Gap of a valence-bond solid of spins 5/2, 3/2 and 3

An infinite chain repeats the sites A, B, C, of spins 5/2, 3/2, 3. H = Σhᵢ has P(4) on AB, P(7/2) + 3P(9/2) on BC and P(5/2) + 3P(7/2) + 9P(9/2) + 27P(11/2) on CA, where P(J) projects two neighbours on total spin J. Bound the bulk gap Δ.

All bounds are rounded outwards (lower ones down, upper ones up). The percentage width comes from the printed bounds, as does the percentage after “at least”, which is rounded down.

The ground state Ω has n = 1, 2, 4 spin-½ singlets on AB, BC, CA, which caps J at 3, 5/2, 3/2, and is unique by the AKLT argument. With x = Sᵢ·Sᵢ₊₁:
AB: J = 1, 2, 3, 4 has x = −21/4, −13/4, −1/4, 15/4, so h = (4x + 21)(4x + 13)(4x + 1)/16128
BC: J = 3/2, 5/2, 7/2, 9/2 has x = −6, −7/2, 0, 9/2, so h = −(x + 6)(2x + 7)(x − 18)/756
CA: J = 1/2, 3/2, 5/2, 7/2, 9/2, 11/2 has x = −10, −17/2, −6, −5/2, 2, 15/2, so h = −(x + 10)(2x + 17)(6x³ − 71x² − 155x − 5394)/166320

Upper bounds. The single mode ΣuᵢSᵢᶻΩ is orthogonal to Ω. Sᵢᶻ raises a bond's total spin J by at most 1, so the bond costs K|uᵢ − uᵢ₊₁|², with K the product of the top J's probability, the mean squared matrix element and the first penalty. Correlations are ⟨SᵢᶻSⱼᶻ⟩ = (Sᵢ+1)(Sⱼ+1)/3 times −n/(n+2) for each bond between.
bond | J: probability | squared element | K | −n/(n+2)
AB | 1: 3/10, 2: 7/18, 3: 14/45 | 3 → 4: 45/112 | 1/8 | −1/3
BC | 3/2: 3/5, 5/2: 2/5 | 5/2 → 7/2: 5/7 | 2/7 | −1/2
CA | 1/2: 5/9, 3/2: 4/9 | 3/2 → 5/2: 9/5 | 4/5 | −2/3
For uᵢ = (−1)ⁱ a cell has energy 339/70 and squared norm 355/12, so Δ ≤ 0.164. Multiplying uᵢ by 2, 4, 1 on A, B, C changes these to 1319/70 and 1483/12, so Δ ≤ 0.153. Optimizing a plane wave that alters Ω's matrix-product tensors on 1, 2, 3 sites (21, 93, 610 parameters, 2 s) gives Δ ≤ 0.153, 0.1245, 0.1228 at a phase per cell of π. On 2 sites, waves with Sᶻ = 0, 1, 2 give 0.1245, 0.1245, 0.351.

On three sites the penalized spins of the two bonds overlap by 6j symbols. The lowest sectors of h₁ + h₂ with several states in which both bonds can be penalized:
sites | total spin | bond spins | overlaps | least nonzero level
ABC | 2 | 4 × 7/2,9/2 | [[5√3/42,√6/84]] | 1176E³ − 5880E² + 8179E − 3375 = 0, E = 0.7932
ABC | 3 | 4 × 7/2,9/2 | [[√66/21,√15/42]] | 588E³ − 2940E² + 4013E − 1485 = 0, E = 0.6078
ABC | 4 | 4 × 7/2,9/2 | [[5√6/21,5√3/42]] | 588E³ − 2940E² + 3841E − 1089 = 0, E = 0.3918
ABC | 5 | 4 × 7/2,9/2 | [[5√39/42,5√42/84]] | 1176E³ − 5880E² + 7057E − 1053 = 0, E = 0.1734
BCA | 1 | 7/2 × 5/2 | [[√7/7]] | 7E² − 14E + 6 = 0, E = (7 − √7)/7
BCA | 2 | 7/2,9/2 × 5/2,7/2 | [[19√15/105,4√3/21], [√30/21,√6/42]] | 1470E⁴ − 11760E³ + 30793E² − 27738E + 4374 = 0, E = 0.1980
BCA | 3 | 7/2,9/2 × 5/2,7/2,9/2 | [[√6/6,2/3,√110/42], [√165/21,√110/42,1/21]] | 0.9488
BCA | 4 | 7/2,9/2 × 5/2,7/2,9/2,11/2 | [[−5√22/42,2√33/21,13√462/462,4√77/231], [5√11/21,√66/14,√231/77,1/√1386]] | 2.529
CAB | 1 | 5/2 × 4 | [[√7/14]] | 28E² − 56E + 27 = 0, E = (14 − √7)/14
CAB | 2 | 5/2,7/2 × 4 | [[3√5/14], [1/7]] | 196E³ − 980E² + 1315E − 441 = 0, E = 0.5084
CAB | 3 | 5/2,7/2,9/2 × 4 | [[3√11/14], [√66/21], [√15/42]] | 98E⁴ − 1372E³ + 4995E² − 5404E + 891 = 0, E = 0.1998
CAB | 4 | 5/2,7/2,9/2,11/2 × 4 | [[5√33/42], [√22/7], [5√77/154], [1/√462]] | 1.364
Over all sectors, listed or not, the nonzero levels are at least 0.1733 on ABC; 0.198 on BCA; 0.1997 on CAB. As H² ≥ Σ(hᵢ + hᵢ₊₁)² − Σhᵢ², and h² is at most its largest weight times h, H² ≥ γH holds with γ, set by CA, equal to 0.198 + 0.1997 − 27, which is not positive.

Lower bounds. Let εₘ be the least nonzero level of m consecutive terms with open ends. Terms more than 1 apart commute, so their products are ≥ 0, and ‖h‖ ≤ 27. Squaring the block and adding its translates, as Knabe did, then gives Δ ≥ (mεₘ − 27)/(m − 1), which no length below makes positive. More flexibly, a semidefinite program makes Σᵢⱼhᵢhⱼ/(m − |i − j|) − γΣhᵢ/m + Y⊗1 − 1⊗Y ≥ 0 on the block, where Y acts on the excited states of m − 1 terms, within each total spin. Over all translates Y cancels and only distant products are missing, so H² ≥ γH and Δ ≥ γ.
m | largest matrix | εₘ ≥ | its total spin and sites | unknowns in Y | γ | seconds
2 | 4 | 0.1733 | 5, ABC | 7 | fails (≈ −0.71) | 0.06
3 | 21 | 0.1727 | 5/2, ABCA | 113 | 0.000624 | 0.4
4 | 104 | 0.1446 | 4, ABCAB | 2411 | 0.1157 | 6
5 | 390 | 0.1472 | 1, ABCABC | – | not run | 2

What mattered at m = 3. Each version of that inequality is limited by a worst block state (uncertified), whose products at distance 0, 1, … add up to about the best γ, in units of its energy. With Y = 0 it has <1, 51, 49% of its energy on successive terms, whereas Y forces equal shares, on average over where the block starts.
version | % of its energy in the leading parts of h | products by distance | γ
Y = 0 | CA(5/2): 48, BC(7/2): 48, BC(9/2): 3, CA(7/2): 1, the rest: <1 | 1.068, −1.316, 0.044 | none
no products beyond distance 1 | AB(4): 33, BC(7/2): 31, CA(5/2): 30, CA(7/2): 3, the rest: 3 | 1.111, −1.525 | none
full | CA(5/2): 34, BC(7/2): 33, AB(4): 31, CA(7/2): 1, the rest: 1 | 1.0477, −1.1267, 0.0796 | 0.000624

So 0.1157 ≤ Δ ≤ 0.1228, a width of 5.8% of the upper bound. The bound from the best explicit u above is too high by at least 24%.